51 particles with the Gaussian core exp(−4r²) in a periodic 2D cell

51 identical classical particles lie in a periodic cell of area 51, which is a 60° rhombus. They and their images interact by v(r) = exp(−4r²). Enclose e₀, the least value of the energy per particle e.

Bounds, including those on the frustration, are rounded outwards (lower ones down, upper ones up). Gaps come from the printed bounds.

The edges are 7.674, 7.674, and the wave exp(2πik·x) with indices (n₁ n₂) has k² = q/44.167, where q = n₁² + n₂² − n₁n₂. Take Ewald's split v = s + w with s = v and w = 0, as this Gaussian is narrow, and let a hat denote the Fourier transform. Then e = b + ½ Σ s(r) + ½ Σ m ŵ(k). The first sum is over a particle's partners and images, averaged over particles, and the second over k ≠ 0, with m = |Σ exp(2πik·x)|²/2601. The constant is b = [ŵ(0) − w(0)]/2 = 0. Both sums are nonnegative, so e₀ ≥ 0.

A Bravais lattice fits if its reciprocal basis has integer indices with determinant ±51. The best found are:
basis | q | first three r (partners) | ½ Σ s | e, at most
(1 7) (8 5) | 43, 49 | 0.987 (2), 1.053 (2), 1.232 (2) | 0.034523 | 0.034523
(7 5) (1 8) | 39, 57 | 0.94 (2), 1.136 (2), 1.194 (2) | 0.038313 | 0.03832
(4 −3) (5 9) | 37, 61 | 0.915 (2), 1.175 (2), 1.194 (2) | 0.0424 | 0.0424
(1 6) (9 3) | 31, 63 | 0.838 (2), 1.194 (2), 1.435 (2) | 0.06411 | 0.0642
The best of 304 numerical descents is lower by 0.003218. A particle's nearest partners average 0.24 at 0.99, 5.41 at 1.05–1.08 and 0.24 at 1.11, and its verified energy gives e₀ ≤ 0.031305.

Following Delsarte and Yudin, move a function g(x) = Σ g_k cos(2πk·x)/51 from the first sum to the second. Both stay nonnegative if g lies below s summed over images and g_k ≥ −ŵ(k), and the bound rises by [g₀ − g(0)]/2. Linear programs find g, and Taylor bounds on boxes prove the inequality. Gaps are relative to the 0.0313 between b and the upper bound. The relaxed (dual) optimum can give an unused wave an impossible m ≤ −0.002, and the first with k² < 5.5 is named.
q up to | waves | lower bound | gap | violated | seconds
13 | 54 | 0.0050 | 84% | m(4 4) = −0.37 | 0.1
28 | 108 | 0.02236 | 29% | m(6 5) = −0.29 | 0.2
49 | 186 | 0.02897 | 7.5% | m(9 6) = −0.048 | 0.2
97 | 360 | 0.02940 | 6.1% | m(10 10) = −0.037 | 0.3
148 | 546 | 0.02965 | 5.3% | m(13 13) = −0.036 | 0.4
219 | 804 | 0.029652 | 5.3% | m(16 14) = −0.037 | 0.9
So 0.029652 ≤ e₀ ≤ 0.031305.

Some waves of the best certificate, with m averaged over those related by symmetry (uncertified; 0 means zero within the solvers' tolerance):
indices | number | q | k | g_k | m, relaxed | m, trial
(1 1) | 6 | 1 | 0.150 | 0.251 | 0 | 0.0001
(2 1) | 6 | 3 | 0.261 | 0.214 | 0 | 0.0001
(2 2) | 6 | 4 | 0.301 | 0.197 | 0 | 0.0001
(3 2) | 12 | 7 | 0.398 | 0.153 | 0 | 0.00018
(5 5) | 6 | 25 | 0.752 | 0.0236 | 0 | 0.00071
(6 3) | 6 | 27 | 0.782 | 0.0182 | 0 | 0.00076
(6 4) | 12 | 28 | 0.796 | 0.0159 | 0 | 0.00096
(6 5) | 12 | 31 | 0.838 | 0.0103 | 0 | 0.0013
(6 6) | 6 | 36 | 0.903 | 0.00431 | 0 | 0.0012
(7 4) | 12 | 37 | 0.915 | 0.00359 | 0 | 0.0012
(7 5) | 12 | 39 | 0.940 | 0.0023 | 0 | 0.0031
(7 6) | 12 | 43 | 0.987 | 0.00076 | 0 | 0.0021
(8 4) | 6 | 48 | 1.042 | 0 | 0.0046 | 0.00040
(7 7) | 6 | 49 | 1.053 | 0 | 0.14 | 0.00046
(8 5) | 12 | 49 | 1.053 | 0 | 0.080 | 0.00069
(8 6) | 12 | 52 | 1.085 | 0 | 0.35 | 0.49
(8 7) | 12 | 57 | 1.136 | 0.00023 | 0 | 0.0001
(9 5) | 12 | 61 | 1.175 | 0.00056 | 0 | 0.0002
(9 6) | 12 | 63 | 1.194 | 0.00068 | 0 | 0.00048
(8 8) | 6 | 64 | 1.204 | 0.00079 | 0 | 0.0001
(9 7) | 12 | 67 | 1.232 | 0.00097 | 0 | 0.0011
Over all waves, and from unrounded values, the trial's ½ Σ (ŵ + g_k) m is 88% of the gap, with 10% from (3 2), and its pairs' s − g is the rest.

The infinite triangular crystal has e = 0.029597. This cell provably frustrates it, by between 5.5×10⁻⁵ and 0.0018 per particle.